Density-matrix conditions for a six-site piece of the square lattice in the Hubbard model

The sites, with one orbital each, lie on a square grid:

 1   2
 3   4   5
     6

The six nearest-neighbour bonds are 1–2, 3–4–5, 1–3, 2–4 and 4–6. The Hamiltonian is H = −t Σ hᵢⱼ + U Σ nᵢ↑nᵢ↓, where hᵢⱼ = Σσ (c†ᵢσ cⱼσ + h.c.) hops along a bond. Here t = 1 and U = 8, so energies are in units of t.

We bound E₀, the lowest energy of this finite lattice model with five electrons and any spin, by minimizing ⟨H⟩ under conditions that every two-electron density matrix obeys. The dual solutions are verified in interval arithmetic.

Bounds are rounded outwards (lower ones down, upper ones up). Gaps, gains and their percentages come from the printed numbers, and those marked ≤ are rounded up.

The one-electron levels are ±2.288, ±0.874 and 0 (twice), so five free electrons leave an open shell, with one in the two orbitals at 0. The best determinant found gives E₀ ≤ −2.548 and a Lanczos vector of spin 1/2 over 300 determinants gives E₀ ≤ −3.111, a correlation energy of 0.563.

Averaged over spin rotations and the four permutations of the sites that preserve H, the one- and two-electron density matrices have 153 distinct entries, which fix ⟨H⟩ and are tied by ⟨Σnᵢ⟩ = 5 and ⟨c†c(Σnᵢ − 5)⟩ = 0. Condition D asks for ⟨A†A⟩ ≥ 0 for every combination A of products cc, which gives blocks of 21 singlet and 15 triplet pairs. Alone, it lets all 10 electron pairs take the ground state of two electrons with the one-body terms divided by 4. That energy is at least −0.9059 for a singlet and −0.7906 for a triplet, so E₀ ≥ 10×(−0.9059) = −9.0590. This puts 4.10 electrons in one orbital.

Q does the same for c†c†, and G for c†c less a constant, with 36 charge and 36 spin operators. T1 and T2 ask for ⟨A†A + AA†⟩ ≥ 0 with A made of ccc or of c†cc, in which three-electron terms cancel; T2 has 216 spin-½ and 90 spin-3/2 operators. Symmetry splits the blocks further.

conditions | largest block | seconds | E₀ ≥ | gap/correlation energy
DQ | 12 | 0.05 | −4.606 | 266%
DG | 18 | 0.08 | −3.912 | 142%
DQG | 18 | 0.1 | −3.828 | 127%
DQG + T1 | 28 | 0.2 | −3.492 | 68%
DQG + T2 terms within a bond | 22 | 0.1 | −3.811 | 124%
DQG + T2 terms on any two sites | 46 | 0.2 | −3.595 | 86%
DQG + T1 + T2 | 88 | 0.5 | −3.339 | 40%
DQG at Sᶻ = ½, without the spin average | 35 | 0.3 | −3.727 | 109%

The optima found violate the missing conditions by these lowest eigenvalues, for A with a unit vector of coefficients over distinct products of spin orbitals.

optimum | Q (singlet, triplet) | G (charge, spin) | T1 (spin ½, 3/2) | T2 (spin ½, 3/2)
D | −1.3, −1.3 | −2.0, −6.2 | −1.4, −1.4 | −6.2, −6.2
DQ | imposed | −0.23, −0.46 | −0.16, −0.12 | −0.48, −0.48
DG | −0.047, ≥ 0 | imposed | −0.088, −0.021 | −0.12, −0.060
DQG | imposed | imposed | −0.076, −0.019 | −0.11, −0.062
DQG + T1 | imposed | imposed | imposed | −0.044, −0.048

A most violated T2 operator at the DQG optimum has 1%, 62% and 37% of its weight on one, two and three sites. Of the 0.489 that T1 and T2 gain together, T1 alone brings 69% and T2 within bonds 3%. Taking one block out of DQG lowers its unrounded bound by 1.524 for D's singlets, 0.274 for G's spin block, 0.084 for Q's singlets, 0.037 for G's charge block and 0.020 for D's triplets, and by under 0.001 for Q's triplets. Some of the uncertified optimal moments compare with the symmetry-averaged trial state's as follows.

moment | DQ | DQG | all five | trial state
⟨n₁⟩ | 0.823 | 0.812 | 0.842 | 0.898
⟨n₂⟩ | 0.830 | 0.824 | 0.837 | 0.918
⟨n₄⟩ | 0.826 | 0.783 | 0.753 | 0.646
⟨n₅⟩ | 0.846 | 0.879 | 0.866 | 0.810
⟨n₁↑n₁↓⟩ | 0.010 | 0.013 | 0.019 | 0.025
⟨n₂↑n₂↓⟩ | 0.005 | 0.009 | 0.017 | 0.026
⟨n₄↑n₄↓⟩ | 0.015 | 0.024 | 0.035 | 0.029
⟨n₅↑n₅↓⟩ | 0.004 | 0.005 | 0.008 | 0.005
⟨h₁₂⟩ | 0.966 | 0.797 | 0.702 | 0.670
⟨h₂₄⟩ | 0.551 | 0.614 | 0.651 | 0.572
⟨h₄₅⟩ | 0.953 | 0.771 | 0.732 | 0.773
⟨S₁·S₂⟩ | −0.522 | −0.255 | −0.241 | −0.346
⟨S₂·S₄⟩ | −0.144 | −0.133 | −0.122 | −0.061
⟨S₄·S₅⟩ | −0.492 | −0.254 | −0.195 | −0.123
natural occupation 2 | 1.748 | 1.382 | 1.265 | 1.374
natural occupation 3 | 0.534 | 0.716 | 0.768 | 1.000
natural occupation 4 | 0.481 | 0.693 | 0.744 | 0.520

As the electron number N varies, the first three rungs give these lower bounds.

N | best determinant | trial spin | E₀ ≤ | DQ | DG | DQG | last gap/correlation energy
2 | −3.35959 | 0 | −3.86178 | −3.86180 | −3.86180 | −3.86180 | ≤0.01%
3 | −3.343 | 1/2 | −4.167 | −4.638 | −4.290 | −4.269 | 12%
4 | −3.289 | 0 | −4.170 | −5.018 | −4.388 | −4.345 | 20%
5 | −2.548 | 1/2 | −3.111 | −4.606 | −3.912 | −3.828 | 127%
6 | −1.450 | 1 | −1.797 | −2.968 | −2.088 | −2.063 | 77%
7 | 5.452 | 1/2 | 4.889 | 3.394 | 2.581 | 4.172 | 127%